Weighted clusters for the spin-1/2 XXZ model on the trillium lattice, Δ = −0.25

Spins 1/2 sit on the infinite trillium lattice (a chiral cubic net with three triangles at each site). Its 3D cell has four sites (A1 to A4), and A2(0,0,−1) is A2 shifted by (0,0,−1) cells. Each cell's twelve bonds are equivalent, with J = 1: A1–A2, A1–A2(0,0,−1), A1–A3, A1–A3(0,1,0), A1–A4, A1–A4(1,0,0), A2–A3, A2–A3(1,0,0), A2–A4(1,0,1), A2–A4(1,−1,1), A3–A4(0,−1,0), A3–A4(0,−1,1).
H = Σ J (SˣᵢSˣⱼ + SʸᵢSʸⱼ + Δ SᶻᵢSᶻⱼ) counts each bond once, with Δ = −0.25 and ħ = 1. Bound the ground-state energy per site, e.

Bounds are rounded outwards (lower ones down, upper ones up), and a tiny safety margin can shift even round values. Unless stated otherwise, gaps and percentages come from the printed numbers.

Let t be the mean of ⟨SˣSˣ + SʸSʸ⟩ over the bonds and z that of ⟨SᶻSᶻ⟩ over the bonds. Then e = 3t − 0.75 z. One bond splits by its total Sᶻ, with levels −0.4375, 0.5625, −0.0625. Term by term, e ≥ −3 × 0.4375 = −1.3125.

Any state bounds e from above. These repeat a unit along the given cell vectors, perhaps with commuting or disjoint gates on top, so that interval arithmetic can evaluate them on the infinite lattice.
optimized unit | repeated by | e ≤
twelve unentangled spins | (1,0,0) (0,1,0) (0,0,3) | −0.375 + 10⁻⁶
twelve spins with 36 commuting gates exp(−iθSᶻSᶻ), one a bond, in local axes | (1,0,0) (0,1,0) (0,0,3) | −0.3804
one 12-site cluster | (1,0,0) (0,1,0) (0,0,3) | −0.3776
one 12-site cluster joined by three 4-site gates | (1,0,0) (0,1,0) (0,0,3) | −0.3799

For Anderson's cluster bound, spread one cell's total couplings, 12 for t and −3 for z, over the matching terms in a cluster, to make an operator W. Averaged over its symmetry copies, ⟨W⟩ = 4e in the ground state, so e ≥ λ/4 for its lowest eigenvalue λ. The weights can be tuned, and other terms added with weights that cancel over equivalent places, since neither changes that average. These are six of 50 clusters tried with tuned weights, each the best trade-off of bound and simplicity in its size range, except V, picked as a weaker contrast:
I, a triangle: A1, A2, A3
II, A1 with its six neighbours: A1, A2, A3, A4, A2(0,0,−1), A3(0,1,0), A4(1,0,0)
III, A1 with its six neighbours and one further site: A1, A2(0,0,−1), A4(1,0,0), A2, A3, A3(0,1,0), A4, A2(−1,0,0)
IV, a triangle with eight of its twelve neighbours: A1, A2, A3, A1(0,−1,0), A3(0,1,0), A4, A4(0,−1,0), A2(−1,0,0), A2(0,0,−1), A4(1,0,0), A4(0,−1,1)
V, a triangle with six of its twelve neighbours and three further sites: A1, A2, A3, A4, A4(1,0,0), A4(0,−1,0), A4(1,0,1), A4(0,−1,1), A4(1,−1,1), A1(0,−1,1), A2(−1,0,−1), A3(1,1,0)
VI, a pentagon with nine of its 15 neighbours: A1, A3, A2(−1,0,0), A1(−1,0,0), A4, A4(0,−1,1), A3(0,1,0), A2(−1,0,−1), A4(0,−1,0), A4(0,0,1), A2, A3(−1,0,0), A1(0,−1,0), A1(−1,0,1)

The table has certified lower bounds on e, with the number of free weights in brackets. The gap is from a row's best bound to the best trial state's energy, relative to that energy's magnitude, 0.3804.
cluster | sites | bonds | equal weights | tuned weights | added pair terms | added four-site terms | gap | seconds
I | 3 | 3 | −0.4376 | none free | none free | not run | 15% | <0.1
II | 7 | 9 | −0.4376 | −0.4148 (2) | none free | none free | 9.0% | 0.3
III | 8 | 10 | −0.5251 | −0.4148 (18) | −0.4146 (44) | not run | 9.0% | 0.7
IV | 11 | 15 | −0.4376 | −0.4087 (14) | −0.4075 (40) | not run | 7.1% | 2
V | 12 | 15 | −0.6831 | −0.4376 (4) | −0.4374 (10) | not run | 15% | 3
VI | 14 | 23 | −0.4695 | −0.4067 (22) | −0.4044 (78) | not run | 6.3% | 30
On VI, tuned weights close 70% of the gap from −0.4695 and added pair terms 2.6%. The 11 sites of IV beat the 12 of V by 0.0299.

Number the sites of IV from 1 to 11. Each row's terms share its weight evenly.
for | terms | equal weight | mean in a ground state of that W | tuned weight
t | 1–2, 2–3 | 1.6 | −0.222 | 2.476
t | 1–3 | 0.8 | −0.056 | 1.325
t | 1–5, 3–4 | 1.6 | −0.056 | 1.425
t | 1–6, 3–7 | 1.6 | −0.056 | 1.425
t | 1–9, 3–8 | 1.6 | −0.056 | 1.424
t | 1–10, 3–11 | 1.6 | −0.056 | 1.424
t | 4–7, 5–6 | 1.6 | −0.389 | 1.251
t | 8–11, 9–10 | 1.6 | −0.389 | 1.25
z | 1–2, 2–3 | −0.4 | −0.111 | −0.778
z | 1–3 | −0.2 | −0.028 | −0.134
z | 1–5, 3–4 | −0.4 | −0.028 | −0.277
z | 1–6, 3–7 | −0.4 | −0.028 | −0.277
z | 1–9, 3–8 | −0.4 | −0.028 | −0.277
z | 1–10, 3–11 | −0.4 | −0.028 | −0.277
z | 4–7, 5–6 | −0.4 | −0.194 | −0.491
z | 8–11, 9–10 | −0.4 | −0.194 | −0.489
Equal weights let t be −0.389 on 8–11 but −0.056 on the equivalent 1–10. Tuning gives these two terms the weights 0.63 and 0.71, and both means become −0.149 in a mixture of the tuned W's lowest states. For total Sᶻ = 1/2, 3/2, 5/2, 7/2, 9/2, W's lowest levels are −1.6350, −1.6288, −1.6085, −1.5804, −1.3383, and no other sector goes below the least of them. With these rounded weights, interval Cholesky factorization proves W ≥ −1.6350, so e ≥ −0.4088. The table's −0.4087 comes from a separate certificate, with the weights tuned to seven decimals.

That optimum still tells apart operators that the lattice makes equivalent. Added terms equalize the sets (a), (b) and (c) in turn, each the best of up to four tried, using 16 of the 26 further free weights.
set | added terms | mean just before its turn | weight
(a) | Sᶻ₁Sᶻ₇, Sᶻ₃Sᶻ₆ | 0.010 | 0.029
(a) | Sᶻ₁Sᶻ₈, Sᶻ₃Sᶻ₉ | 0.010 | 0.065
(a) | Sᶻ₂Sᶻ₅, Sᶻ₂Sᶻ₄ | −0.018 | −0.038
(a) | Sᶻ₂Sᶻ₁₀, Sᶻ₂Sᶻ₁₁ | −0.018 | −0.002
(a) | Sᶻ₄Sᶻ₉, Sᶻ₅Sᶻ₈ | −0.025 | −0.007
(a) | Sᶻ₄Sᶻ₁₁, Sᶻ₅Sᶻ₁₀ | −0.005 | −0.007
(a) | Sᶻ₆Sᶻ₈, Sᶻ₇Sᶻ₉ | −0.025 | −0.011
(a) | Sᶻ₇Sᶻ₈, Sᶻ₆Sᶻ₉ | −0.005 | −0.029
(b) | Sᶻ₁Sᶻ₁₁, Sᶻ₃Sᶻ₁₀ | 0.013 | 0.066
(b) | Sᶻ₂Sᶻ₆, Sᶻ₂Sᶻ₇ | −0.028 | −0.036
(b) | Sᶻ₄Sᶻ₈, Sᶻ₅Sᶻ₉ | −0.023 | −0.03
(c) | SˣSˣ + SʸSʸ on 1–7, 3–6 | 0.036 | 0.036
(c) | SˣSˣ + SʸSʸ on 1–8, 3–9 | 0.034 | 0.008
(c) | SˣSˣ + SʸSʸ on 2–4, 2–5 | 0.024 | −0.017
(c) | SˣSˣ + SʸSʸ on 2–10, 2–11 | 0.025 | −0.006
(c) | SˣSˣ + SʸSʸ on 4–9, 5–8 | −0.044 | −0.017
(c) | SˣSˣ + SʸSʸ on 4–11, 5–10 | 0.056 | 0
(c) | SˣSˣ + SʸSʸ on 6–8, 7–9 | −0.016 | −0.011
(c) | SˣSˣ + SʸSʸ on 6–9, 7–8 | 0.054 | 0.007
The 16 earlier weights are now 2.55, 1.405, 1.365, 1.376, 1.445, 1.411, 1.199, 1.249, −0.777, −0.213, −0.252, −0.26, −0.301, −0.225, −0.481, −0.491. With this rounding, W ≥ −1.6313, so e ≥ −0.4079, a gain of 0.0009. With unrounded weights, the three steps bring 43%, 30% and 27% of the gain. The table's −0.4075 comes from a separate certificate, with all 40 free weights tuned to seven decimals.

The best lower bound is the table's entry for VI with added pair terms, whose certificate isn't printed. So −0.4044 ≤ e ≤ −0.3804, which is 0.0054 to 0.0294 below the unentangled state's −0.375. Diagonalizing 16 sites with periods (1,0,1) (1,0,−1) (0,2,0) gives an uncertified −0.3813.
uncertified mean | optimum of cluster VI | best trial state | difference × coefficient in e
t | −0.1466 | −0.1303 | 0.0489
z | −0.0473 | −0.0140 | −0.0250
The last column adds up to 0.0239, which differs from cluster VI's gap of 0.0240 owing to rounding.

Retuning cluster IV, without added terms, at other values of Δ gives these bounds, beside its uncertified means:
Δ | e ≥ | t | z
−0.85 | −0.6376 | 0.00 | 0.25
−0.65 | −0.4876 | 0.00 | 0.25
−0.45 | −0.3810 | −0.15 | −0.04
−0.05 | −0.4402 | −0.15 | −0.05
0.15 | −0.4743 | −0.15 | −0.06
0.55 | −0.5494 | −0.15 | −0.07
Used as a trial state at another Δ, the original ground state has energy e + (3z)(Δ + 0.25), which can't be below that row's bound. Since e ≤ −0.3804, Δ = 0.55 gives z ≥ (−0.5494 + 0.3804)/2.4 ≥ −0.071 and Δ = −0.45 gives z ≤ (−0.3810 + 0.3804)/(−0.6) ≤ 0.001.